Searching for the best lower bound from a fixed number of operators: 7 electrons in 5 orbitals of the radical [N]=C=CCl with its C3–Cl bond stretched to 3.15 Å

The radical C₂HClN (SMILES [N]=C=CCl, with its heavy atoms numbered from the left), with its C3–Cl bond stretched from 1.69 to 3.15 Å. It lies in the xy plane. We keep 7 electrons in 5 localized ROHF/6-31G* orbitals of the doublet, and freeze the other 30. Filled in the mean field: 1 = σ(C3–Cl), 2 = pz(Cl), 3 = p(Cl). Half filled: 4 = pz(N) − pz(C3). Empty: 5 = σ*(C3–Cl).

Let a_p and b_p remove an up and a down electron from orbital p, and E_pq = a_p†a_q + b_p†b_q. Then H = Σ h_pq E_pq + ½ Σ (pq|rs) (E_pq E_rs − δ_qr E_ps) is defined by these rounded integrals, with h_pq = h_qp and (pq|rs) = (qp|rs) = (rs|pq). Any others are set to zero. That can drop small repulsion integrals, apart from their mean field, which we add to h. With that and the rounding, this H is only a model of the active space. Energies are in millihartree.
h11 = −2426, h22 = −2720, h33 = −2720, h44 = −1633, h55 = −2016, h15 = 376, h24 = −23
(11|11) = 369, (11|22) = 358, (11|33) = 358, (11|44) = 263, (11|55) = 347, (22|22) = 525, (22|33) = 467, (22|44) = 155, (22|55) = 268, (33|33) = 525, (33|44) = 154, (33|55) = 268, (44|44) = 515, (44|55) = 402, (55|55) = 442
(12|12) = 18, (13|13) = 18, (14|14) = 10, (15|15) = 137, (23|23) = 29, (25|25) = 10, (35|35) = 10, (45|45) = 20
(11|15) = −35, (11|24) = 2, (22|15) = −124, (22|24) = 10, (33|15) = −124, (33|24) = 8, (44|15) = 137, (44|24) = −7, (55|15) = 82, (55|24) = −2
(12|25) = −13, (12|45) = −2, (13|35) = −13, (14|45) = 13, (15|24) = −6

E₀ is the lowest energy of this finite-basis H for 7 electrons with total spin 1/2. ⟨H⟩ is linear in the moments γ_pq = ⟨E_pq⟩ and Γ(pq|rs) = ⟨E_pq E_rs⟩ − δ_qr γ_ps, the spin-free one- and two-electron reduced density matrices (RDMs). As H is real, we can take the state to be real, with γ_pq = γ_qp and Γ(pq|rs) = Γ(rs|pq) = Γ(qp|sr). Minimizing ⟨H⟩ over all values of the moments that meet a chosen set of necessary conditions is a semidefinite program, and gives a lower bound (the variational 2-RDM method, or bootstrap).

Our operators are the excitations E_pq, the triplet excitations M_pq = √6 b_p†a_q, the singlet pairs S_pq = b_q a_p + b_p a_q, the triplet pairs T_pq = √6 a_q a_p, the hole pairs S† and T†, and c_p = √2 a_p and c†. The square roots only clear fractions. Averaging a state over all directions of its spin leaves γ and Γ unchanged, so we always do so, for trial states too. Then γ and Γ determine the averages of our operators' products. Normal ordering gives
⟨E_pq†E_rs⟩ = δ_pr γ_qs + Γ(qp|rs)
⟨M_pq†M_rs⟩ = 3δ_pr γ_qs − Γ(qp|rs) − 2Γ(qs|rp)
⟨S_pq†S_rs⟩ = Γ(pr|qs) + Γ(ps|qr)
For holes, add 2δ_pq w_rs + 2δ_rs w_pq − δ_ps w_rq − δ_rq w_ps to each Γ(pq|rs), where w = δ − γ.

The N-representability conditions that we impose are:
- Sum rules, two for the number of electrons and one for the total spin: Σ γ_pp = 7, Σ_r Γ(pq|rr) = 6γ_pq and Σ Γ(pq|qp) = −12.
- Box bounds: 0 ≤ γ_pp ≤ 2, 0 ≤ Γ(pp|qq) ≤ 4, and any other γ is within ±1 and Γ within ±2.
- ⟨A†A⟩ ≥ 0 for each single operator A above.
- The square O†O has ⟨O†O⟩ ≥ 0 for every real combination O of the operators in a chosen basis, so that their moment matrix ⟨A†B⟩ is positive semidefinite. It has a block for each type of operator, and the constant 1 counts as type E. Complete blocks give the P (S, T), Q (S†, T†) and G (E, M) conditions.

This H is small enough to diagonalize, so we do that first. To make a trial state, we take the main kets of the exact lowest state, and optimize and round their amplitudes. This trial state, which we don't normalize, gives an upper bound. In its kets, pq creates the singlet pair a_p†b_q† + a_q†b_p†, pp creates a_p†b_p†, and a lone p creates a_p†.
ψ = 50|11 22 33 4⟩ − 16|22 33 55 4⟩ − 8|14 22 33 5⟩ + |15 22 33 4⟩
Its energy is U ≈ −10256.092, and its correlation energy, counted from its first ket, is 46. The orbitals hold 1.77, 2.00, 2.00, 1.00 and 0.23 electrons. By the gap we mean U minus the lower bound, and by a gain or loss a rise or fall of the lower bound. We also solve with complete blocks beforehand, and use that bound and E₀ to judge our progress and decide when to stop.

We start with the operators that act on a single orbital:
Complete blocks: c, c†
Block E: 1, E11, E22, E33, E44, E55
Block M: M11, M22, M33, M44, M55
Block S: S11, S22, S33, S44, S55
Block S†: S11†, S22†, S33†, S44†, S55†
The bound is then −12711.

We may add 6 operators, and want the smallest gap. We first choose them greedily. At each step we look for single operators or small groups that would rule out the current minimizer, and shortlist them, mainly by cheap estimates that use ψ. We try each candidate by solving again, and keep the one that raises the bound most per operator. Those that we show or work through are picked afterwards: the winner, and a sample that favours large gains and violations. Choices are made before rounding, and ties or very near ties are broken arbitrarily. Gains, losses and computed bounds follow from the rounded gaps, so a very small gain or loss shows as zero. Moments, matrix entries, weights and other diagnostics are each rounded from unrounded values, so they can disagree in the last digits, or show as zero when small. Numbers are computed in floating point unless they are called proved. Proved bounds are rounded outwards, and the windows between them come from the printed numbers, as do percentages. By the minimizer we mean the optimal moments, taken near their analytic centre if they aren't unique.

The dual solution is a certificate: it writes ⟨H⟩ as the bound plus nonnegative terms, such as weighted squares. A term's slack is its value in ψ, so the slacks add up to the gap and show where the bound, or ψ, falls short. In a tight certificate, an operator's square can therefore have a large weight only if the operator nearly annihilates ψ. A certificate's split into squares isn't unique, so squares that we quote in different places can come from different splits. In tables, O combines the new operators, and perhaps some already in the basis, so that its square has a negative average at the minimizer.

Step 1. The gap is 2455. We try 22 candidates, and show 7.
Terms with most slack, taking at most one from each block: 399(2 + Γ(15|44)) has 845; 289(2 + Γ(15|55)) has 563.
The off-diagonal moments that lower the minimizer's energy most, relative to ψ, are Γ(15|44) = −2 (0.12 in ψ; coefficient 274 in ⟨H⟩, counting every term with this moment), Γ(15|22) = 2 (0.23 in ψ; coefficient −248 in ⟨H⟩) and Γ(15|33) = 2 (0.23 in ψ; coefficient −248 in ⟨H⟩).
add | O | ⟨O†O⟩ | in ψ | gain
E15 | E15 + 0.7 E11 − 0.7 E33 | −5.8 | 0.49 | 1736
E51 | E51 + 0.8 E55 + 0.7 E11 − 0.7 E33 | −7.5 | 1.8 | 1585
M15 | M15 + M33 | −12 | 0.6 | 795
M24 | M22 − M24 | −13 | 0 | 69
M51 | M11 − M33 − M51 | −18 | 6.4 | 763
S15 | S15 + S44 | −8.0 | 0.03 | 665
S15† | S15† + S44† | −8.0 | 0.03 | 842
We keep E15, which moves an electron from σ*(C3–Cl) to σ(C3–Cl).

Step 2. The gap is 719. We try 22 candidates, and show 10.
The minimizer has Γ(14|54) = −2 (0.00 in ψ; coefficient 26 in ⟨H⟩), γ11 = 0.57, γ44 = 1.29, γ55 = 1.44, Γ(11|55) = 0.02, Γ(15|51) = 0.01 and Γ(44|44) = 0.58. For O = S15† + S44†,
⟨O†O⟩ = [2 − γ11 − γ55 + Γ(11|55) + Γ(15|51)] + [4 − 4γ44 + 2Γ(44|44)] + 4Γ(14|54) = 0.02 + 0.00 − 8.00 = −7.98, against 0.03 in ψ.
Adding S15† would constrain Γ(12|52), Γ(13|53) and Γ(14|54), whose box-bound terms have slack 52 + 52 + 52 = 156. It gains 242.
Other candidates:
add | O | ⟨O†O⟩ | in ψ | gain
E24 | E24 − 0.7 E15 − 0.7 E44 | −5.1 | 0.71 | 130
E51 | E51 + 0.8 E55 + 0.7 E15 | −4.7 | 1.4 | 224
M15 | M15 + 0.9 M11 − 0.9 M55 | −16 | 0.3 | 243
M21, M41, M52 | M21 + 0.9 M52 + 0.8 M41 | −21 | 6.0 | 56
M21, M45, M52 | M21 + 0.7 M45 + 0.6 M52 | −14 | 2.1 | 75
M24 | M22 − M24 | −12 | 0 | 63
S15 | S15 + 0.9 S44 | −6.2 | 0.03 | 276
S24† | S22† + S24† | −9.3 | 0 | 64
T13, T35 | T13 − 0.7 T35 | −1.5 | 6.1 | 23
We keep S15, which takes a singlet pair from σ(C3–Cl) and σ*(C3–Cl). To see why S15 and S55 go together, note that S15|14 22 33 5⟩ = −0.5 S55|22 33 55 4⟩ and S15|15 22 33 4⟩ = S55|22 33 55 4⟩. In ψ, |14 22 33 5⟩, |15 22 33 4⟩ and |22 33 55 4⟩ have amplitudes −8, 1 and −16, so they cancel in S15 + 0.31 S55. Its square averages to less than 0.00001 in ψ, against 0.034 for S15 alone. The new certificate has S15 in the square of S15 + 0.62 S55 − 0.13 S22 − 0.13 S33 + …, with weight 49, and its cross terms with S15 supply 121 of the coefficient 164 of Γ(15|55) in ⟨H⟩.

Step 3. The gap is 443. We try 22 candidates, and show 10.
Terms with most slack: 26(2 − Γ(12|25)) has 55; 26(2 − Γ(13|35)) has 55; the square of S11† + 0.99 S55† + 0.24 S22† + 0.24 S33† + … with weight 30 has 47.
(a) The minimizer has Γ(15|42) = 2 (0.00 in ψ; coefficient −12 in ⟨H⟩), Γ(24|44) = 2 (0.00 in ψ; coefficient −14 in ⟨H⟩), Γ(15|44) = −1.18 (0.12 in ψ; coefficient 274 in ⟨H⟩), γ44 = 1.14, γ55 = 0.95, Γ(15|51) = 0.06, Γ(24|42) = −0.97 and Γ(44|44) = 0.82. For O = E24 − 0.8 E15 − 0.6 E44,
⟨O†O⟩ = [γ44 + Γ(24|42)] + 0.64[γ55 + Γ(15|51)] + 0.36[γ44 + Γ(44|44)] − 1.6Γ(15|42) − 1.2Γ(24|44) + 0.96Γ(15|44) = 0.17 + 0.65 + 0.71 − 3.20 − 2.40 − 1.13 = −5.20, against 0.61 in ψ.
Adding E24 would constrain Γ(24|44), Γ(22|24), Γ(15|42), Γ(24|55) and 2 more, whose box-bound terms have slack 43 + 25 + 24 + 23 + 24 = 139. It gains 133.
(b) The minimizer has Γ(14|45) = −2 (−0.33 in ψ; coefficient 26 in ⟨H⟩) and Γ(11|55) = 0.56. For O = M44 − 0.9 M15,
⟨O†O⟩ = [3γ44 − 3Γ(44|44)] + 0.81[3γ55 − 2Γ(11|55) − Γ(15|51)] + 1.8[2Γ(14|45) + Γ(15|44)] = 0.96 + 1.35 − 9.32 = −7.01, against 2.5 in ψ.
Adding M15 would constrain Γ(12|25), Γ(13|35) and Γ(14|45), whose box-bound terms have slack 55 + 55 + 43 = 153. It gains 153.
(c) The minimizer has Γ(22|24) = −2 (0.00 in ψ; coefficient 20 in ⟨H⟩), γ22 = 1.83, γ24 = 0.33, Γ(22|22) = 1.67 and Γ(22|44) = 1.94. For O = M22 − M24,
⟨O†O⟩ = [3γ22 − 3Γ(22|22)] + [3γ44 − 2Γ(22|44) − Γ(24|42)] − 2[3γ24 − 3Γ(22|24)] = 0.48 + 0.51 − 13.98 = −12.99, against 0 in ψ.
Adding M24 would constrain Γ(24|44), Γ(22|24), Γ(24|55), Γ(24|33) and Γ(11|24), whose box-bound terms have slack 43 + 25 + 23 + 17 + 7 = 115. It gains 67.
Gains from other candidates: E24, E42 and E51 → 254; E42 → 120; M42 → 44; M51 → 135; S14, S25 and S45 → 87; S24 → 51; S24† → 63.
We keep M15, which moves an electron from σ*(C3–Cl) to σ(C3–Cl) and flips its spin.

Steps 4 to 6, showing only what we keep:
step | gap | add | O | ⟨O†O⟩ | in ψ | gain
4 | 289.7 | E24 | E24 − 0.7 E15 − 0.6 E44 | −4.8 | 0.56 | 135.0
5 | 154.7 | E51 | E24 − 0.8 E51 | −2.2 | 1.1 | 113.3
6 | 41.4 | S15† | S22† − 0.9 S15† | −1.0 | 0.03 | 9.5

With 6 operators added, the bound is −10288.0 and the gap is 31.9.

Later choices can make earlier ones redundant, so we next try swaps. We take out each of the added operators in turn, try up to 20 likely others in its place, and list the best of them. For up to seven rounds we make the best swap, unless it gains very little. After the first round, a table may show only the best swap and a random sample of the others.

Swap 1. The gap is 31.9.
Slack in each block or other part of the certificate, leaving out any that rounds to zero: box bounds 16.0, single operators 4.4, E 2.9, M 7.7, S 0.3, S† 0.6.
take out | gap without it | put in | gap then
E15 | 298.9 | E42 | 277.6
E24 | 189.6 | E42 | 45.9
E51 | 133.9 | E42 | 109.5
M15 | 176.5 | M51 | 71.2
S15 | 32.8 | M24 | 25.49
S15† | 41.4 | M24 | 34.0
Without S15, the minimizer has Γ(12|45) = 2 (0.00 in ψ; coefficient −4 in ⟨H⟩), γ44 = 1.00, γ55 = 0.33, Γ(11|55) = 0.16, Γ(15|42) = −0.16, Γ(15|51) = −0.03, Γ(22|44) = 1.92 and Γ(24|42) = −0.88. For O = M24 + 0.9 M15,
⟨O†O⟩ = [3γ44 − 2Γ(22|44) − Γ(24|42)] + 0.81[3γ55 − 2Γ(11|55) − Γ(15|51)] − 1.8[2Γ(12|45) + Γ(15|42)] = 0.04 + 0.57 − 6.91 = −6.30, against 0.48 in ψ.
We swap S15 for M24.

Swap 2. The gap is 25.49.
take out | gap without it | put in | gap then
E15 | 290.8 | E42 | 270.5
E24 | 110.3 | E42 | 32.2
E51 | 156.1 | S15 | 127.2
M15 | 178.4 | M51 | 74.8
M24 | 32.8 | M51 | 27.00
S15† | 183.5 | S15 | 34.0
These swaps would gain very little, if anything, so we stop.

A greedy search favours the blocks that it has already opened. So for each block that lacks more than 5 operators at the start, we also try filling it first, and using the others only once it stops gaining. In both stages we undo any last steps that gain little per operator. These are the operators picked, with the gap after each:
Block E first: E15 → 719; E51 → 495; E24 → 338; E12, E21 and E25 → 236.4.
Block M first: M15 → 1660; M24 → 1579; M31 and M35 → 1379; M13 → 1328; E15 → 354.
Block S first: S15 → 1790; S24 → 1725; S14 and S45 → 1622; S25 → 1607; S12 → 1552.
Block S† first: S15† → 1613; S14† and S45† → 1477; S24† → 1409; S25† → 1393; S12† → 1313.
Block T first: we find no operator or small group in it that is worth adding.
Block T† first: T13† and T35† → 2344; E15 → 707; S15 → 436; M15 → 288.5; E24 → 154.5.
We also try a beam search, with a tighter shortlist. It extends each basis by only its most promising candidates, and keeps the best four such bases of each size, counting those with equal gaps as one. It picks these, with the gap after each: E15 → 719; M15 → 476; S15† → 295.7; E24 → 162.2; E51 → 32.8; M24 → 25.49.

We can also work downwards, by completing blocks and then repeatedly dropping the new operators that the certificate needs least, until few enough are left:
blocks completed | new operators | gap with them all | left after pruning | gap
E | 20 | 18.69 | E14, E15, E25, E41, E45, E51 | 402
all | 80 | 2.256 | E15, E51, S14, S45, S12†, S25† | 400
We also try completing block M, block S, block S†, block T or block T†, but even that doesn't beat the greedy choice, so we don't prune them.

The best choice that we kept is E15, E24, E51, M15, M24 and S15†, with a gap of 25.49 against the greedy 31.9. It has 5 operators in common with the greedy choice.

Completing every block, which gives all of P, Q and G, would leave a gap of 2.256. Adding the T1 and T2 conditions as well, ⟨O†O + OO†⟩ ≥ 0 for every cubic O, would leave 0.209.

The sum-of-squares certificate for the conditions that we chose, rounded to rational numbers and verified in exact arithmetic, proves E₀ ≥ −10281.59. These are some of its main squares:
weight | operator | slack
277 | E44 + 0.72 E55 + 0.64 E15 − 2.17 + … | 2.3
46 | S33† + 0.16 S22† − 0.14 S15† + 0.1 S11† + … | 0.2
30 | S11† − 0.8 S15† + 0.31 S55† + 0.13 S22† + … | 0.6
22 | E55 + 0.87 E11 + 0.63 E15 − 1.91 + … | 0.05
18 | M15 + 0.35 M22 + 0.35 M33 − 0.35 M44 + … | 8.1
12 | S44 + 0.35 S55 + 0.12 S11 + … | 0.01
Note that E44|11 22 33 4⟩ = |11 22 33 4⟩. So this ket of ψ is annihilated by E44 − 1. Its square averages to 0 in ψ, against 1.0 for E44 alone.
Since S33† puts an electron into the nearly full p(Cl), it nearly annihilates ψ, and its square averages to about 0 there.
Note that S11†|22 33 55 4⟩ = S55†|11 22 33 4⟩. These kets have amplitudes −16 and 50 in ψ, so they cancel in S11† + 0.32 S55†. Its square averages to 0 in ψ, against 0.35 for S11† alone.

With the trial state, we have proved −10281.59 ≤ E₀ ≤ −10256.09, a window of 25.50, or 55% of ψ's correlation energy. Our earlier diagonalization gave E₀ ≈ −10256.30, so the lower bound is off by 25.29 and the upper by 0.21.